Anisotropic two-photon Rabi model with a Kerr term: which of two sectors lies lower

A doublet (σz = ±1, σ₊ = σ₋† = |↑⟩⟨↓|) couples to an untruncated oscillator a. In units of a's quantum,
H = a†a + 2.5σz + 0.05a†²a² + 0.2(a²σ₊ + a†²σ₋) + 0.4(a†²σ₊ + a²σ₋).
E₁ is the lowest energy among the states that H connects to |0,↓⟩ (no quanta), and E₂ the same for |1,↓⟩. Enclose E₂ − E₁.

Bounds are rounded outwards (lower ones down, upper ones up), and pivots are rounded down. Gaps come from the printed numbers.

First sector. a²σ₊ annihilates |0,↓⟩, and a†²σ₊ and a†²σ₋ alternately generate |0,↓⟩, |2,↑⟩, |4,↓⟩, |6,↑⟩, |8,↓⟩, …. In this chain d(n) = ⟨n|H|n⟩ and β(n) = ⟨n−1|H|n⟩², counting sites from 0.
|4j,↓⟩: d(2j) = 4j − 2.5 + 0.05(4j)(4j−1) = 0.8j² + 3.8j − 2.5, β(2j) = 0.04(4j)(4j−1).
|4j+2,↑⟩: d(2j+1) = (4j+2) + 2.5 + 0.05(4j+2)(4j+1) = 0.8j² + 4.6j + 4.6, β(2j+1) = 0.16(4j+2)(4j+1).
Thus d = −2.5, 4.6, 2.1, 10, 8.3, 17, 16.1, 25.6, … and β = 0, 0.32, 0.48, 4.8, 2.24, 14.4, 5.28, 29.12, ….

Second sector. a²σ₊ annihilates |1,↓⟩, and a†²σ₊ and a†²σ₋ alternately generate |1,↓⟩, |3,↑⟩, |5,↓⟩, |7,↑⟩, |9,↓⟩, ….
|4j+1,↓⟩: d(2j) = (4j+1) − 2.5 + 0.05(4j+1)(4j) = 0.8j² + 4.2j − 1.5, β(2j) = 0.04(4j+1)(4j).
|4j+3,↑⟩: d(2j+1) = (4j+3) + 2.5 + 0.05(4j+3)(4j+2) = 0.8j² + 5j + 5.8, β(2j+1) = 0.16(4j+3)(4j+2).
Thus d = −1.5, 5.8, 3.5, 11.6, 10.1, 19, 18.3, 28, … and β = 0, 0.96, 0.8, 6.72, 2.88, 17.6, 6.24, 33.6, ….

In the first sector, ψ = (50, −4, 1) has Σψ² = 2517 and Σdψ² = −6250 + 73.6 + 2.1 = −6174.3, and the links subtract 2(200√0.32 + 4√0.48) ≥ 231.8, so ⟨H⟩ ≤ (−6174.3 − 231.8)/2517 ≤ −2.545. For any weight q > 0, a link can lower the energy by at most qψ(n)² + (β/q)ψ(n−1)², by a completed square. So H ≥ diag R, with R(n) = d(n) − q(n) − β(n+1)/q(n+1) and q(0) = 0. In the second sector, q(2j) = 0.8(4j+1) and q(2j+1) = 1.6(4j+3) give, for n ≥ 1,
R(2j) = 0.8j² + 4.2j − 1.5 − 0.8(4j+1) − 0.1(4j+2) = 0.8j² + 0.6j − 2.5,
R(2j+1) = 0.8j² + 5j + 5.8 − 1.6(4j+3) − 0.05(4j+4) = 0.8j² − 1.6j + 0.8.
Beyond site 3, R(n) ≥ R(5) = 0.8 ≥ x = −1.634, so there the pivots of H − x, eliminated inwards by p(n) = d(n) − x − β(n+1)/p(n+1), are at least q(n). From q(4) = 7.2, rounding down:
p(3): 13.234 − 2.88/7.2 → 12.834
p(2): 5.134 − 6.72/12.834 → 4.61
p(1): 7.434 − 0.8/4.61 → 7.26
p(0): 0.134 − 0.96/7.26 → 0.001
All are positive, so E₂ ≥ −1.634 > −2.545 ≥ E₁.

Conversely, for E₂, ψ = (50, −7, 1) has Σψ² = 2550 and Σdψ² = −3750 + 284.2 + 3.5 = −3462.3, and the links subtract 2(350√0.96 + 7√0.8) ≥ 698.3, so ⟨H⟩ ≤ (−3462.3 − 698.3)/2550 ≤ −1.631. For E₁, q(2j) = 4j and q(2j+1) = 1.6(4j+2) give
R(2j) = 0.8j² + 3.8j − 2.5 − 4j − 0.1(4j+1) = 0.8j² − 0.6j − 2.6,
R(2j+1) = 0.8j² + 4.6j + 4.6 − 1.6(4j+2) − 0.04(4j+3) = 0.8j² − 1.96j + 1.28.
Beyond site 3, R(n) ≥ R(4) = −0.6 ≥ x = −2.547, and from q(4) = 8:
p(3): 12.547 − 2.24/8 → 12.267
p(2): 4.647 − 4.8/12.267 → 4.255
p(1): 7.147 − 0.48/4.255 → 7.034
p(0): 0.047 − 0.32/7.034 → 0.001
Hence 0.911 ≤ E₂ − E₁ ≤ −1.631 + 2.547 = 0.916.

With more digits, and the two gaps' sum relative to the splitting of about 0.913:
last site kept | E₁ | E₂ | both gaps/splitting | decided | time
1 | [−2.54555, −2.54478] | [−1.6328, −1.6292] | 0.0048 | yes | 9 ms
2 | [−2.545521, −2.545440] | [−1.63231, −1.63193] | 5.0e-4 | yes | 6 ms
3 | [−2.5455020, −2.5455004] | [−1.632256, −1.632245] | 1.4e-5 | yes | 6 ms
So 0.913244 ≤ E₂ − E₁ ≤ 0.913257 from the last row, against 1 without the coupling. The last row's upper states have ⟨a†a⟩ ≈ 0.0136 and ⟨σz⟩ ≈ −0.987, against ⟨a†a⟩ ≈ 1.04 and ⟨σz⟩ ≈ −0.964 (uncertified).

With the couplings scaled by λ:
λ | E₂ − E₁
0.25 | [0.994, 0.995]
0.5 | [0.978, 0.979]
0.75 | [0.951, 0.952]
1 | [0.913, 0.914]
1.25 | [0.863, 0.864]
1.5 | [0.802, 0.803]
2 | [0.635, 0.636]